Supersymmetric fermions on a graph of six sites and seven bonds

Spinless fermions may not occupy both ends of a bond, and the bonds are 1–2, 2–3, 3–4, 3–5, 4–5, 4–6, 5–6. Pᵢ projects on the states with all neighbours of i empty, and H = Σᵢ λᵢ²Pᵢ + Σ λᵢλⱼ(Pᵢc†ᵢcⱼPⱼ + h.c.), the second sum over bonds. Find the lowest eigenvalue E₀, and the particle numbers N at which it occurs, for
  (a) λ = (2, 2, 2, 1, 1, 2)
  (b) λ = (3, 3, 1, 1, 1, 1)
  (c) λ = (1, 2, 2, 1, 1, 1)
  (d) λ = (2, 1, 2, 3, 3, 2)

(a) Q = Σ λᵢcᵢPᵢ has Q² = 0 and QQ† + Q†Q = H. So H ≥ 0, and Q pairs every state of positive energy with one of the other parity. Counting configurations by N gives Witten's index 1 − 6 + 8 − 1 = 2, so E₀ = 0. With kets listing the occupied sites, created in ascending order, Q|i⟩ = λᵢ|∅⟩ and
  Q|13⟩ = −2|1⟩ + 2|3⟩; Q|14⟩ = −|1⟩ + 2|4⟩; Q|15⟩ = −|1⟩ + 2|5⟩; Q|16⟩ = −2|1⟩ + 2|6⟩; Q|24⟩ = −|2⟩ + 2|4⟩; Q|25⟩ = −|2⟩ + 2|5⟩; Q|26⟩ = −2|2⟩ + 2|6⟩; Q|36⟩ = −2|3⟩ + 2|6⟩
  Q|136⟩ = 2|13⟩ − 2|16⟩ + 2|36⟩
On N = 1 to 3, Q has the ranks 1, 5, 1, whatever the λ, as rescaling each ket by the product of its λᵢ shows. A sector has as many zero-energy states as configurations, minus the ranks of Q into it and out of it. At N = 2 the number of zero-energy states is 8 − 5 − 1 = 2, such as |14⟩ − |15⟩ − |24⟩ + |25⟩. On that state Q gives the coefficients −1 + 1 on |1⟩, 1 − 1 on |2⟩, 2 − 2 on |4⟩, −2 + 2 on |5⟩, and Q† finds no free site. All these sums vanish. So E₀ = 0, and it occurs only at N = 2.

(b) Now
  Q|13⟩ = −|1⟩ + 3|3⟩; Q|14⟩ = −|1⟩ + 3|4⟩; Q|15⟩ = −|1⟩ + 3|5⟩; Q|16⟩ = −|1⟩ + 3|6⟩; Q|24⟩ = −|2⟩ + 3|4⟩; Q|25⟩ = −|2⟩ + 3|5⟩; Q|26⟩ = −|2⟩ + 3|6⟩; Q|36⟩ = −|3⟩ + |6⟩
  Q|136⟩ = |13⟩ − |16⟩ + 3|36⟩
On N = 1 to 3, Q has the ranks 1, 5, 1. At N = 2 the number of zero-energy states is 8 − 5 − 1 = 2, such as |14⟩ − |15⟩ − |24⟩ + |25⟩. On that state Q gives the coefficients −1 + 1 on |1⟩, 1 − 1 on |2⟩, 3 − 3 on |4⟩, −3 + 3 on |5⟩, and Q† finds no free site. All these sums vanish. So E₀ = 0, and it occurs only at N = 2.

(c) Now
  Q|13⟩ = −2|1⟩ + |3⟩; Q|14⟩ = −|1⟩ + |4⟩; Q|15⟩ = −|1⟩ + |5⟩; Q|16⟩ = −|1⟩ + |6⟩; Q|24⟩ = −|2⟩ + 2|4⟩; Q|25⟩ = −|2⟩ + 2|5⟩; Q|26⟩ = −|2⟩ + 2|6⟩; Q|36⟩ = −|3⟩ + 2|6⟩
  Q|136⟩ = |13⟩ − 2|16⟩ + |36⟩
On N = 1 to 3, Q has the ranks 1, 5, 1. At N = 2 the number of zero-energy states is 8 − 5 − 1 = 2, such as 2|14⟩ − 2|15⟩ − |24⟩ + |25⟩. On that state Q gives the coefficients −2 + 2 on |1⟩, 1 − 1 on |2⟩, 2 − 2 on |4⟩, −2 + 2 on |5⟩, and Q† finds no free site. All these sums vanish. So E₀ = 0, and it occurs only at N = 2.

(d) Now
  Q|13⟩ = −2|1⟩ + 2|3⟩; Q|14⟩ = −3|1⟩ + 2|4⟩; Q|15⟩ = −3|1⟩ + 2|5⟩; Q|16⟩ = −2|1⟩ + 2|6⟩; Q|24⟩ = −3|2⟩ + |4⟩; Q|25⟩ = −3|2⟩ + |5⟩; Q|26⟩ = −2|2⟩ + |6⟩; Q|36⟩ = −2|3⟩ + 2|6⟩
  Q|136⟩ = 2|13⟩ − 2|16⟩ + 2|36⟩
On N = 1 to 3, Q has the ranks 1, 5, 1. At N = 2 the number of zero-energy states is 8 − 5 − 1 = 2, such as |14⟩ − |15⟩ − 2|24⟩ + 2|25⟩. On that state Q gives the coefficients −3 + 3 on |1⟩, 6 − 6 on |2⟩, 2 − 2 on |4⟩, −2 + 2 on |5⟩, and Q† finds no free site. All these sums vanish. So E₀ = 0, and it occurs only at N = 2.